A sum of squares for eight Majorana fermions with six couplings

The γᵢ are Hermitian, with γᵢγⱼ + γⱼγᵢ = 2δᵢⱼ, and act on 16 states, of both fermion parities. A string is a Hermitian product such as iγ₁γ₂, and squares to 1. Enclose the lowest eigenvalue E₀ of
  (a) H = −2iγ₁γ₈ + 3γ₁γ₂γ₄γ₇ + 2γ₁γ₃γ₆γ₈ + γ₁γ₄γ₅γ₆ − γ₁γ₄γ₆γ₇ + γ₁γ₅γ₆γ₇
  (b) H = 3iγ₁γ₈ + 3γ₁γ₂γ₄γ₇ − 3γ₁γ₃γ₆γ₈ + 2γ₁γ₄γ₅γ₆ − 3γ₁γ₄γ₆γ₇ + γ₁γ₅γ₆γ₇

Bounds are rounded outwards (lower ones down, upper ones up). Unless stated otherwise, percentages come from the rounded numbers as printed.

(a) Giving each term its own lowest eigenvalue, E₀ ≥ −10. The aim is to write the energy as a constant plus squares A†A, whose means cannot be negative. Take
  A₁ = 1 − 6γ₁γ₄γ₆γ₇ − γ₄γ₅ − 3γ₂γ₆ − γ₅γ₇ − 2iγ₄γ₆γ₇γ₈ + 2γ₃γ₄γ₇γ₈
    A₁†A₁ = 56 − 12γ₁γ₄γ₆γ₇ + 4γ₃γ₄γ₇γ₈ + 12γ₁γ₅γ₆γ₇ + 36γ₁γ₂γ₄γ₇ + 12γ₁γ₄γ₅γ₆ − 24iγ₁γ₈ + 24γ₁γ₃γ₆γ₈ − 6γ₂γ₄γ₅γ₆ − 4γ₃γ₅γ₇γ₈ + 6γ₂γ₅γ₆γ₇ + 4γ₃γ₄γ₅γ₈ + 8iγ₃γ₆
  A₂ = 6 − 4iγ₃γ₆ + 3γ₂γ₄γ₅γ₆ − 3γ₂γ₅γ₆γ₇ − 2γ₃γ₄γ₅γ₈ − 2γ₃γ₄γ₇γ₈ + 2γ₃γ₅γ₇γ₈
    A₂² = 82 − 48iγ₃γ₆ + 36γ₂γ₄γ₅γ₆ − 36γ₂γ₅γ₆γ₇ − 24γ₃γ₄γ₅γ₈ − 24γ₃γ₄γ₇γ₈ + 24γ₃γ₅γ₇γ₈
Let W = 6A₁†A₁ + A₂², and compare it with the energy term by term:
operator | coefficient in W | in 72H
iγ₁γ₈ | 6·(−24) = −144 | −144
γ₁γ₂γ₄γ₇ | 6·36 = 216 | 216
γ₁γ₃γ₆γ₈ | 6·24 = 144 | 144
γ₁γ₄γ₅γ₆ | 6·12 = 72 | 72
γ₁γ₄γ₆γ₇ | 6·(−12) = −72 | −72
γ₁γ₅γ₆γ₇ | 6·12 = 72 | 72
γ₃γ₄γ₇γ₈ | 6·4 − 24 = 0 | 0
γ₂γ₄γ₅γ₆ | 6·(−6) + 36 = 0 | 0
γ₃γ₅γ₇γ₈ | 6·(−4) + 24 = 0 | 0
γ₂γ₅γ₆γ₇ | 6·6 − 36 = 0 | 0
γ₃γ₄γ₅γ₈ | 6·4 − 24 = 0 | 0
iγ₃γ₆ | 6·8 − 48 = 0 | 0
1 | 6·56 + 82 = 418 | 0
So 72H = W − 418. As ⟨W⟩ ≥ 0, E₀ ≥ −209/36 ≥ −5.8056.

For an upper bound, start from the uniform mixture with γ₁γ₂γ₄γ₇ = γ₁γ₅γ₆γ₇ = −1. With c = cos θ and s = sin θ, U = exp(iθG/2) has U†PU = cP + i·sPG if P anticommutes with G. Apply U in turn for
  G = iγ₂γ₃γ₄γ₆γ₇γ₈, c₁ = 4/5, s₁ = 3/5
  G = γ₅γ₆γ₇γ₈, c₂ = 15/17, s₂ = −8/17
  G = iγ₄γ₇, c₃ = 21/29, s₃ = −20/29
  G = iγ₄γ₅, c₄ = 40/41, s₄ = 9/41
Only products of the fixed strings have nonzero means in the starting state, so ⟨iγ₁γ₈⟩ = −s₂ = 8/17, ⟨γ₁γ₂γ₄γ₇⟩ = −c₁c₂c₄ = −480/697, ⟨γ₁γ₃γ₆γ₈⟩ = −s₁ = −3/5, ⟨γ₁γ₄γ₅γ₆⟩ = c₂s₃ = −300/493, ⟨γ₁γ₄γ₆γ₇⟩ = c₂c₃s₄ = 2835/20213, ⟨γ₁γ₅γ₆γ₇⟩ = −c₂c₃c₄ = −12600/20213. This gives ⟨H⟩ = −2·(8/17) + 3·(−480/697) + 2·(−3/5) − 300/493 − 2835/20213 − 12600/20213 = −809/145 ≤ −5.5793.

Hence −5.8056 ≤ E₀ ≤ −5.5793, a gap of 4.1% of the trial energy's depth below the spectrum's mean (at 0). Numerically (uncertified) E₀ ≈ −5.7935, so the upper bound has 95% of the slack. Of the unrounded lower bound's slack in the ground state, in shares rounded to add up, the squares in turn hold 29%, 71%.

(b) Term by term, E₀ ≥ −15. Take
  A₁ = 3 + 9iγ₁γ₈ + 3iγ₃γ₆ + 2iγ₄γ₅γ₆γ₈ + 3iγ₂γ₄γ₇γ₈ − 3iγ₄γ₆γ₇γ₈ + iγ₅γ₆γ₇γ₈
    A₁†A₁ = 122 + 54iγ₁γ₈ + 18iγ₃γ₆ − 54γ₁γ₃γ₆γ₈ + 36γ₁γ₄γ₅γ₆ + 54γ₁γ₂γ₄γ₇ − 54γ₁γ₄γ₆γ₇ + 18γ₁γ₅γ₆γ₇ − 12γ₃γ₄γ₅γ₈ − 18γ₃γ₄γ₇γ₈ + 6γ₃γ₅γ₇γ₈ + 12γ₂γ₅γ₆γ₇ − 6γ₂γ₄γ₅γ₆
  A₂ = 3iγ₂γ₆ + 3γ₂γ₄γ₇γ₈ − iγ₂γ₄γ₅γ₆ + 2iγ₂γ₅γ₆γ₇ + 2iγ₃γ₄γ₅γ₈ − iγ₃γ₅γ₇γ₈ + 5iγ₂γ₃γ₄γ₆γ₇γ₈
    A₂†A₂ = 53 + 30γ₃γ₄γ₇γ₈ − 30iγ₃γ₆ − 10γ₃γ₅γ₇γ₈ + 20γ₃γ₄γ₅γ₈ − 20γ₂γ₅γ₆γ₇ + 10γ₂γ₄γ₅γ₆
Let W = 5A₁†A₁ + 3A₂†A₂:
operator | in W | in 90H
iγ₁γ₈ | 5·54 = 270 | 270
γ₁γ₂γ₄γ₇ | 5·54 = 270 | 270
γ₁γ₃γ₆γ₈ | 5·(−54) = −270 | −270
γ₁γ₄γ₅γ₆ | 5·36 = 180 | 180
γ₁γ₄γ₆γ₇ | 5·(−54) = −270 | −270
γ₁γ₅γ₆γ₇ | 5·18 = 90 | 90
iγ₃γ₆ | 5·18 + 3·(−30) = 0 | 0
γ₃γ₄γ₅γ₈ | 5·(−12) + 3·20 = 0 | 0
γ₃γ₄γ₇γ₈ | 5·(−18) + 3·30 = 0 | 0
γ₃γ₅γ₇γ₈ | 5·6 + 3·(−10) = 0 | 0
γ₂γ₅γ₆γ₇ | 5·12 + 3·(−20) = 0 | 0
γ₂γ₄γ₅γ₆ | 5·(−6) + 3·10 = 0 | 0
1 | 5·122 + 3·53 = 769 | 0
So 90H = W − 769. Thus E₀ ≥ −769/90 ≥ −8.5445.

For an upper bound, start from the uniform mixture with iγ₃γ₆ = 1, iγ₁γ₈ = −1. Apply U in turn for
  G = γ₄γ₆γ₇γ₈, c₁ = 21/29, s₁ = 20/29
  G = iγ₂γ₃γ₄γ₆γ₇γ₈, c₂ = 12/13, s₂ = 5/13
  G = γ₄γ₅γ₆γ₈, c₃ = 12/13, s₃ = −5/13
Then ⟨iγ₁γ₈⟩ = −c₁c₂c₃ = −3024/4901, ⟨γ₁γ₂γ₄γ₇⟩ = −s₂c₃ = −60/169, ⟨γ₁γ₃γ₆γ₈⟩ = c₂ = 12/13, ⟨γ₁γ₄γ₅γ₆⟩ = c₁c₂s₃ = −1260/4901, ⟨γ₁γ₄γ₆γ₇⟩ = s₁c₂ = 240/377, ⟨γ₁γ₅γ₆γ₇⟩ = 0. This gives ⟨H⟩ = 3·(−3024/4901) + 3·(−60/169) − 3·(12/13) + 2·(−1260/4901) − 3·(240/377) ≤ −8.1093.

Hence −8.5445 ≤ E₀ ≤ −8.1093, a gap of 5.4% of the trial energy's depth below the spectrum's mean (at 0). Numerically E₀ ≈ −8.5293, so the upper bound has 97% of the slack. The squares hold 81%, 19%.